Handy–Bessis bounds for a superconducting island with Josephson energy 3 cos φ − 20 cos 2φ + 8 cos 3φ

A superconducting island has H = 4n² + V in units of its charging energy e²/2C, with V = 3 cos φ − 20 cos 2φ + 8 cos 3φ. The phase φ has period 2π, and n = −i d/dφ counts Cooper pairs, with no cut-off. V has a local minimum of −31.0 at φ = π; a local minimum of −9.00 at φ = 0; local maxima of 22.3 at φ ≈ ±1.78. Bound the lowest level, E₀.

Bounds, including derived ones, are rounded outwards (lower ones down, upper ones up). Widths come from the printed numbers.

The lowest state has no node, so cₜ = ∫ψ cos tφ dφ are the moments of a positive measure. For a test function h, (H − E)h = R with
  R = −4h″ + (3 cos φ − 20 cos 2φ + 8 cos 3φ − E)h.
At E = E₀, ∫Rψ dφ = 0. Taking h = cos tφ gives
  4cₜ₊₃ − 10cₜ₊₂ + 1.5cₜ₊₁ + [4t² − E]cₜ + 1.5cₜ₋₁ − 10cₜ₋₂ + 4cₜ₋₃ = 0
With c₀ = 1, in terms of E, c₁ and c₂,
  c₃ = 0.125E − 0.375c₁ + 2.5c₂
  c₄ = (−6 + 5E + 9c₁ + 4Ec₁ + 78c₂)/16
  c₅ = (100 + 47E + 11c₁ + 40Ec₁ + 464c₂ + 16Ec₂)/64
  c₆ = (195 + 38E + 2E² + 390c₁ + 88Ec₁ − 421c₂ + 80Ec₂)/64
  c₇ = (6672 − 2013E + 80E² + 2719c₁ − 336Ec₁ + 32E²c₁ − 48948c₂ + 2176Ec₂)/512

Their Toeplitz matrix must be positive. Where that fails, some h has R > 0, which the integral above forbids at E₀. At E = −20,
  h = 6.3 + 5 cos φ + 2 cos 2φ − cos 3φ
  h″ = −5 cos φ − 8 cos 2φ + 9 cos 3φ
  R = 109.5 + 109.9 cos φ − 28 cos 2φ − 52.6 cos 3φ − 1.5 cos 4φ + 18 cos 5φ − 4 cos 6φ
R is positive, with minimum 0.70 at φ = π. As h > 0 too, the local energy E + R/h exceeds E, and E₀ > −20 (Barta).
At E = −15.26,
  h = 71.4 − 39 cos φ + 64 cos 2φ − 22 cos 3φ + 9 cos 4φ − 6 cos 5φ − cos 7φ
  h″ = 39 cos φ − 256 cos 2φ + 198 cos 3φ − 144 cos 4φ + 150 cos 5φ + 49 cos 7φ
  R = 303.064 + 461.06 cos φ + 211.14 cos 2φ + 2.98 cos 3φ − 128.66 cos 4φ − 192.06 cos 5φ − 188.5 cos 6φ − 115.26 cos 7φ − 25.5 cos 8φ + 10 cos 9φ − 4 cos 10φ
R is positive, with minimum 0.82 at φ = π. Also h > 0, so E₀ > −15.26.
At E = −13.6,
  h = 6.3 + 23 cos φ + 2 cos 2φ + 5 cos 3φ + cos 5φ
  h″ = −23 cos φ − 8 cos 2φ − 45 cos 3φ − 25 cos 5φ
  R = 120.18 + 154.7 cos φ + 71.2 cos 2φ + 61.4 cos 3φ + 81 cos 4φ + 71.6 cos 5φ + 21.5 cos 6φ − 10 cos 7φ + 4 cos 8φ
R is positive, with minimum 2.9 at φ ≈ ±2.77. Here h changes sign at φ ≈ ±1.94. Kept only where h < 0, so that hR < 0, the test function is a trial state of energy below E, so E₀ < −13.6.
At E = −14.94,
  h = −22.7 + 100 cos φ − 36 cos 2φ + 24 cos 3φ − 10 cos 4φ + 5 cos 5φ + cos 7φ
  h″ = −100 cos φ + 144 cos 2φ − 216 cos 3φ + 160 cos 4φ − 125 cos 5φ − 49 cos 7φ
  R = 266.862 + 347.9 cos φ + 46.16 cos 2φ − 78.04 cos 3φ + 18.1 cos 4φ + 165.7 cos 5φ + 205 cos 6φ + 120.94 cos 7φ + 21.5 cos 8φ − 10 cos 9φ + 4 cos 10φ
R is positive, with minimum 1.6 at φ ≈ ±2.84. Here h changes sign at φ ≈ ±1.64, so E₀ < −14.94.
The table has the best bounds found as more moments are used, each with an exactly checked h. Diagonalization guides the search for E. The interval's width is relative to the first excitation energy, E₁ − E₀ ≈ 12.1.

moments up to | largest parity block | E₀ | width | seconds
harmonic 4 | 3 | [−29.3, 21.6] | 4.2 | 0.04
harmonic 6 | 4 | [−19.3, −7.5] | 0.98 | 0.03
harmonic 8 | 5 | [−16.0, −14.0] | 0.17 | 0.04
harmonic 10 | 6 | [−15.22, −14.98] | 0.020 | 0.05
harmonic 12 | 7 | [−15.113, −15.094] | 0.0016 | 0.06
harmonic 14 | 8 | [−15.1039, −15.1027] | 9.9×10⁻⁵ | 0.07
harmonic 16 | 9 | [−15.103316, −15.103264] | 4.3×10⁻⁶ | 0.08
harmonic 20 | 11 | [−15.1032904, −15.1032903] | 8.3×10⁻⁹ | 0.1

Perturbation theory about the free island multiplies its lowest state by 1 + h₁ + h₂ + …, with
  h₁ = (−27 cos φ + 45 cos 2φ − 8 cos 3φ)/36
  h₂ = (−215100 cos φ + 14445 cos 2φ − 13500 cos 3φ + 12825 cos 4φ − 3744 cos 5φ + 320 cos 6φ)/51840
Its partial sums, of the terms as rounded, compare with the best bounds on E₀ as follows.

order | energy term | sum | (sum − nearer bound)/(E₁ − E₀)
0 and 1 | 0 | 0 | 1.2
2 | −1045/72 ≈ −14.514 | −14.514 | 0.049
3 | −965/96 ≈ −10.052 | −24.566 | −0.78
4 | ≈ −22.718 | −47.284 | −2.7
5 | ≈ −46.576 | −93.860 | −6.5
6 | ≈ −0.239 | −94.099 | −6.5

Let E* be the lowest level for V = 3 cos φ − 20 cos 2φ + 4 cos 3φ. With test functions h,
  R = −4h″ + (3 cos φ − 20 cos 2φ + 4 cos 3φ − E)h
  2cₜ₊₃ − 10cₜ₊₂ + 1.5cₜ₊₁ + [4t² − E]cₜ + 1.5cₜ₋₁ − 10cₜ₋₂ + 2cₜ₋₃ = 0
  c₃ = 0.25E − 0.75c₁ + 5c₂
  c₄ = −0.75 + 1.25E − 0.75c₁ + 0.5Ec₁ + 23.25c₂
  c₅ = (20 + 97E − 79c₁ + 40Ec₁ + 1672c₂ + 8Ec₂)/16
At E = −14,
  h = 20 + 10 cos φ + 13 cos 2φ − 2 cos 3φ − cos 5φ
  h″ = −10 cos φ − 52 cos 2φ + 18 cos 3φ + 25 cos 5φ
  R = 161 + 205.5 cos φ + 20 cos 2φ − 90.5 cos 3φ − 114.5 cos 4φ − 68 cos 5φ − 5.5 cos 6φ + 10 cos 7φ − 2 cos 8φ
R is positive, with minimum 2.0 at φ = π. Also h > 0, so E* > −14.
At E = −12.97,
  h = −117.6 + 220 cos φ − 120 cos 2φ + 60 cos 3φ − 23 cos 4φ + 8 cos 5φ − 2 cos 6φ + cos 7φ
  h″ = −220 cos φ + 480 cos 2φ − 540 cos 3φ + 368 cos 4φ − 200 cos 5φ + 72 cos 6φ − 49 cos 7φ
  R = 124.728 + 114.6 cos φ − 18.4 cos 2φ − 30.7 cos 3φ − 6.31 cos 4φ + 16.26 cos 5φ + 49.56 cos 6φ + 79.97 cos 7φ + 37.5 cos 8φ − 14 cos 9φ + 2 cos 10φ
R is positive, with minimum 2.4 at φ ≈ ±2.86. Here h changes sign at φ ≈ ±1.22, so E* < −12.97.
Moments up to harmonic 20 put E* in [−13.0509044, −13.0509043], and E* − E₀ in [2.0523859, 2.0523861].